Local energies for Rydberg atoms with blockade on an open chain of four sites

The bonds ⟨ij⟩ are 1–2, 2–3, 3–4. Each atom is 0 or 1 (excited, at energy δ), and bonded atoms are never both excited. Each allowed flip has amplitude −g. Enclose the lowest eigenvalue E₀ for
  (a) g = 2; δ = 1
  (b) g = 1; δ = −1 on sites 1, 4 and 1 elsewhere
  (c) g = 3 on sites 1, 4 and 1 elsewhere; δ = 4

Bounds are rounded outwards (lower ones down, upper ones up). Percentages come from the rounded numbers as printed.

(a) No off-diagonal element is positive, so by Perron–Frobenius some ground state is nonnegative and has every symmetry. Up to the site permutation (1 4)(2 3), the amplitudes (with their weights) are ψ₁ on 0000 (1), ψ₂ on 1000 (2), ψ₃ on 0100 (2), ψ₄ on 1010 (2), ψ₅ on 1001 (1). The weight w counts the configurations that share an amplitude. H is symmetric for the squared norm Σ wψ², and ⟨H⟩ = Σ wψ(Hψ)/Σ wψ². On the amplitudes, H acts as
  (Hψ)₁ = −4ψ₂ − 4ψ₃
  (Hψ)₂ = −2ψ₁ + ψ₂ − 2ψ₄ − 2ψ₅
  (Hψ)₃ = −2ψ₁ + ψ₃ − 2ψ₄
  (Hψ)₄ = −2ψ₂ − 2ψ₃ + 2ψ₄
  (Hψ)₅ = −4ψ₂ + 2ψ₅
The row sums are −8, −5, −3, −2, −2, so E₀ ≥ −8 (Gershgorin).

For any positive ψ, the lowest level is a weighted average of the entry-by-entry ratios Hψ/ψ, as the overlap of ψ with that nonnegative ground state shows. So the least ratio is a lower bound (Barta), while ⟨H⟩ is an upper bound. ψ = (4, 3, 2, 2, 2) gives Hψ = (−20, −13, −10, −6, −8), with ratios of about −5, −4.33, −5, −3, −4. The least gives E₀ ≥ −5, and ⟨H⟩ = (−80 − 78 − 40 − 24 − 16)/(16 + 18 + 8 + 8 + 4) = −119/27 ≤ −4.4074.

ψ = (14, 9, 7, 5, 6) gives Hψ = (−64, −41, −31, −22, −24), with ratios of about −4.57, −4.56, −4.43, −4.4, −4. The least gives E₀ ≥ −32/7 ≥ −4.5715, and ⟨H⟩ = (−896 − 738 − 434 − 220 − 144)/(196 + 162 + 98 + 50 + 36) = −1216/271 ≤ −4.4870.

ψ = (63, 40, 31, 22, 25) gives Hψ = (−284, −180, −139, −98, −110), with ratios of about −4.51, −4.5, −4.48, −4.45, −4.4. The least gives E₀ ≥ −284/63 ≥ −4.5080, and ⟨H⟩ = (−17892 − 14400 − 8618 − 4312 − 2750)/(3969 + 3200 + 1922 + 968 + 625) ≤ −4.4900.

Hence −4.5080 ≤ E₀ ≤ −4.4900, a gap of 0.40% of the trial energy's depth below the best unsymmetrized configuration (at 0). Numerically (uncertified) E₀ ≈ −4.4902, so the lower bound has 99% of the slack.

(b) Now
  (Hψ)₁ = −2ψ₂ − 2ψ₃
  (Hψ)₂ = −ψ₁ − ψ₂ − ψ₄ − ψ₅
  (Hψ)₃ = −ψ₁ + ψ₃ − ψ₄
  (Hψ)₄ = −ψ₂ − ψ₃
  (Hψ)₅ = −2ψ₂ − 2ψ₅
The row sums are −4, −4, −1, −2, −4, so E₀ ≥ −4.

ψ = (4, 5, 2, 2, 6) gives Hψ = (−14, −17, −4, −7, −22), with ratios of about −3.5, −3.4, −2, −3.5, −3.67. The least gives E₀ ≥ −11/3 ≥ −3.6667, and ⟨H⟩ = (−56 − 170 − 16 − 28 − 132)/(16 + 50 + 8 + 8 + 36) = −201/59 ≤ −3.4067.

ψ = (6, 8, 2, 3, 11) gives Hψ = (−20, −28, −7, −10, −38), with ratios of about −3.33, −3.5, −3.5, −3.33, −3.45. The least gives E₀ ≥ −7/2 = −3.5, and ⟨H⟩ = (−120 − 448 − 28 − 60 − 418)/(36 + 128 + 8 + 18 + 121) = −1074/311 ≤ −3.4533.

ψ = (44, 61, 15, 22, 84) gives Hψ = (−152, −211, −51, −76, −290), with ratios of about −3.45, −3.46, −3.4, −3.45, −3.45. The least gives E₀ ≥ −211/61 ≥ −3.4591, and ⟨H⟩ = (−6688 − 25742 − 1530 − 3344 − 24360)/(1936 + 7442 + 450 + 968 + 7056) ≤ −3.4541.

Hence −3.4591 ≤ E₀ ≤ −3.4541, a gap of 0.34% of the trial energy's depth below the best unsymmetrized configuration (at −2). Numerically E₀ ≈ −3.45420, so the lower bound has 98% of the slack.

(c) Now
  (Hψ)₁ = −6ψ₂ − 2ψ₃
  (Hψ)₂ = −3ψ₁ + 4ψ₂ − ψ₄ − 3ψ₅
  (Hψ)₃ = −ψ₁ + 4ψ₃ − 3ψ₄
  (Hψ)₄ = −ψ₂ − 3ψ₃ + 8ψ₄
  (Hψ)₅ = −6ψ₂ + 8ψ₅
The row sums are −8, −3, 0, 4, 2, so E₀ ≥ −8.

ψ = (4, 2, 1, 1, 1) gives Hψ = (−14, −8, −3, 3, −4), with ratios −3.5, −4, −3, 3, −4. The least gives E₀ ≥ −4, and ⟨H⟩ = (−56 − 32 − 6 + 6 − 4)/(16 + 8 + 2 + 2 + 1) = −92/29 ≤ −3.1724.

ψ = (17, 9, 4, 2, 5) gives Hψ = (−62, −32, −7, −5, −14), with ratios of about −3.65, −3.56, −1.75, −2.5, −2.8. The least gives E₀ ≥ −62/17 ≥ −3.6471, and ⟨H⟩ = (−1054 − 576 − 56 − 20 − 70)/(289 + 162 + 32 + 8 + 25) = −148/43 ≤ −3.4418.

ψ = (40, 21, 7, 4, 11) gives Hψ = (−140, −73, −24, −10, −38), with ratios of about −3.5, −3.48, −3.43, −2.5, −3.45. The least gives E₀ ≥ −7/2 = −3.5, and ⟨H⟩ = (−5600 − 3066 − 336 − 80 − 418)/(1600 + 882 + 98 + 32 + 121) = −9500/2733 ≤ −3.4760.

Hence −3.5 ≤ E₀ ≤ −3.4760, a gap of 0.69% of the trial energy's depth below the best unsymmetrized configuration (at 0). Numerically E₀ ≈ −3.4772, so the lower bound has 95% of the slack.